Cluster expansion of a lattice gas on the star lattice: how to share the energy among clusters

The infinite star lattice has sites (0,−5), (−5,0), (5,0), (3,1), (1,3), (0,5), repeated with periods (4,4) and (−4,8), with metric R² = x² + xy + y². Each site has an occupation n = 0 or 1, and H = Σ V nᵢnⱼ + Σ W nᵢnⱼnₖ − Σ μ nᵢ, counting each pair once, with couplings labelled by symmetry class. W₁ acts on every image of the equilateral triangle (4,−1), (5,0), (3,1) (1/3 per site). W₂ acts on every image of the triangle (5,0), (3,1), (1,3) (2 per site).

class | R² | example | pairs per site
1 | 3 | (5,0) to (3,1) | 1
2 | 4 | (3,1) to (1,3) | 1/2

Bound the ground-state energy per site, E₀, for (V₁, V₂, W₁, W₂, μ) = (4, 2, −1, 1, 8), (8, 1, 4, 1, 5) and (3, 3, 1, 1, 12).

With spatial averages θ = ⟨n⟩, P = ⟨nᵢnⱼ⟩ and T = ⟨nᵢnⱼnₖ⟩, the energy per site is E = V₁P₁ + (1/2)V₂P₂ + (1/3)W₁T₁ + 2W₂T₂ − μθ. If a cluster's energy ε averages to E over its symmetry images, then E₀ ≥ min ε. Equal shares divide each coefficient by the number of such terms in the cluster. Optimized shares, from a linear program, move weight between terms that are congruent under the lattice's symmetries. Consistent marginals also allow differences of congruent products that are not in H, which average to zero too. Every bound is checked exactly on all states. The clusters need not be nested, and a site's letter also stands for its value.

sites | cluster | terms in θ, P₁, P₂, T₁, T₂ | states up to symmetry
6 | a (4,−3), b (4,−1), c (5,0), d (7,0), e (3,1), f (1,3) | 6, 3, 3, 1, 6 | 20
7 | a (4,−1), b (5,0), c (7,0), d (3,1), e (8,1), f (1,3), g (0,5) | 7, 5, 2, 1, 6 | 72
10 | a (4,−3), b (4,−1), c (5,0), d (7,0), e (3,1), f (1,3), g (−3,4), k (−1,4), l (0,5), m (0,7) | 10, 6, 5, 2, 12 | 288
12 | a (5,−5), b (3,−4), c (4,−3), d (4,−1), e (9,−1), f (5,0), g (7,0), k (3,1), l (8,1), m (1,3), o (−1,4), p (0,5) | 12, 12, 3, 4, 12 | 752

The 6-site cluster can be checked by hand. The table below lists its states up to symmetry, with their sums of the terms in θ, P₁, P₂, T₁, T₂, and their energies.
For (4, 2, −1, 1, 8), equal shares for (θ, P₁, P₂, T₁, T₂) are (−4/3, 4/3, 1/3, −1/3, 1/3), which gives ε₁ ≥ −5. Adding (7/9)(a + d + f) − (7/9)(b + c + e), which averages to 0, gives ε₁′ ≥ −31/9.
For (8, 1, 4, 1, 5), equal shares are (−5/6, 8/3, 1/6, 4/3, 1/3), which gives ε₂ ≥ −19/6. Adding (5/6)(a + d + f) − (5/6)(b + c + e), which averages to 0, gives ε₂′ ≥ −5/3.
For (3, 3, 1, 1, 12), equal shares are (−2, 1, 1/2, 1/3, 1/3), which gives ε₃ ≥ −15/2. Adding (7/6)(a + d + f) − (7/6)(b + c + e), which averages to 0, gives ε₃′ ≥ −37/6.

abcdef | sums of its terms | 3ε₁ | 9ε₁′ | 6ε₂ | 6ε₂′ | 6ε₃ | 6ε₃′
000000 | 0, 0, 0, 0, 0 | 0 | 0 | 0 | 0 | 0 | 0
000001 | 1, 0, 0, 0, 0 | −4 | −5 | −5 | 0 | −12 | −5
000010 | 1, 0, 0, 0, 0 | −4 | −19 | −5 | −10 | −12 | −19
000011 | 2, 0, 1, 0, 0 | −7 | −21 | −9 | −9 | −21 | −21
000101 | 2, 0, 0, 0, 0 | −8 | −10 | −10 | 0 | −24 | −10
000110 | 2, 0, 0, 0, 0 | −8 | −24 | −10 | −10 | −24 | −24
000111 | 3, 0, 1, 0, 0 | −11 | −26 | −14 | −9 | −33 | −26
001010 | 2, 1, 0, 0, 0 | −4 | −26 | 6 | −4 | −18 | −32
001011 | 3, 1, 1, 0, 1 | −6 | −25 | 4 | −1 | −25 | −32
001111 | 4, 1, 2, 0, 2 | −8 | −24 | 2 | 2 | −32 | −32
010101 | 3, 0, 0, 0, 0 | −12 | −29 | −15 | −10 | −36 | −29
010110 | 3, 1, 0, 0, 0 | −8 | −31 | 1 | −4 | −30 | −37
010111 | 4, 1, 1, 0, 1 | −10 | −30 | −1 | −1 | −37 | −37
011010 | 3, 3, 0, 1, 0 | −1 | −24 | 41 | 26 | −16 | −37
011011 | 4, 3, 1, 1, 2 | −2 | −20 | 41 | 31 | −21 | −35
011111 | 5, 3, 2, 1, 4 | −3 | −16 | 41 | 36 | −26 | −33
100101 | 3, 0, 0, 0, 0 | −12 | −15 | −15 | 0 | −36 | −15
100111 | 4, 0, 1, 0, 0 | −15 | −31 | −19 | −9 | −45 | −31
101111 | 5, 1, 2, 0, 2 | −12 | −29 | −3 | 2 | −44 | −37
111111 | 6, 3, 3, 1, 6 | −4 | −12 | 41 | 41 | −31 | −31

For (4, 2, −1, 1, 8), take vacancies only at (1,−4), (−1,−3), (4,−3), (5,0), (−4,1), (1,3), (−1,4), (7,5), with periods (12,0), (0,12) (18-site cell). Its moments (θ, P₁, P₂, T₁, T₂) are (5/9, 2/9, 1/9, 0, 0), so E₀ ≤ −31/9. The table gives a lowest state of each cluster under equal shares, and its lower bounds. Gaps, in brackets, are relative to the ordering energy (a uniformly random configuration’s energy minus this one’s), −61/24 + 31/9 = 65/72. Consistent marginals gain nothing over optimized shares on these clusters.

sites | lowest state | equal | optimized
6 | 100111 | −5 (172%) | −31/9
7 | 1010111 | −144/35 (74%) | −31/9
10 | 1001101011 | −23/5 (128%) | −31/9
12 | 110110111011 | −49/12 (71%) | −31/9

So E₀ = −31/9. On 6 sites equal shares pick 100111, which, averaged over the cluster's symmetries, gives ⟨b⟩ = 1/3 but ⟨a⟩ = 1, although these are congruent.

For (8, 1, 4, 1, 5), take particles only where y ≡ 1 mod 4 (6-site cell). Its moments are (1/3, 0, 0, 0, 0), so E₀ ≤ −5/3. Gaps, in brackets, are relative to the ordering energy, 1/24 + 5/3 = 41/24. Consistent marginals gain nothing over optimized shares on these clusters. An entry “same” repeats the bound to its left.

sites | lowest state | equal | optimized
6 | 100111 | −19/6 (88%) | −5/3
7 | 0001101 | −15/7 (28%) | −5/3
10 | 1001101011 | −29/10 (72%) | −5/3
12 | 001000011001 | −5/3 | same

So E₀ = −5/3.

For (3, 3, 1, 1, 12), take vacancies only where y ≡ 1 mod 4 (6-site cell). Its moments are (2/3, 1/3, 1/3, 0, 1/6), so E₀ ≤ −37/6. Gaps, in brackets, are relative to the ordering energy, −55/12 + 37/6 = 19/12. Consistent marginals gain nothing over optimized shares on these clusters.

sites | lowest state | equal | optimized
6 | 100111 | −15/2 (84%) | −37/6
7 | 1010111 | −258/35 (76%) | −37/6
10 | 1011101111 | −36/5 (65%) | −37/6
12 | 110110111011 | −89/12 (79%) | −37/6

So E₀ = −37/6.

The linear programs for the two largest clusters took 0.1 s on 10 sites and 0.3 s on 12 sites.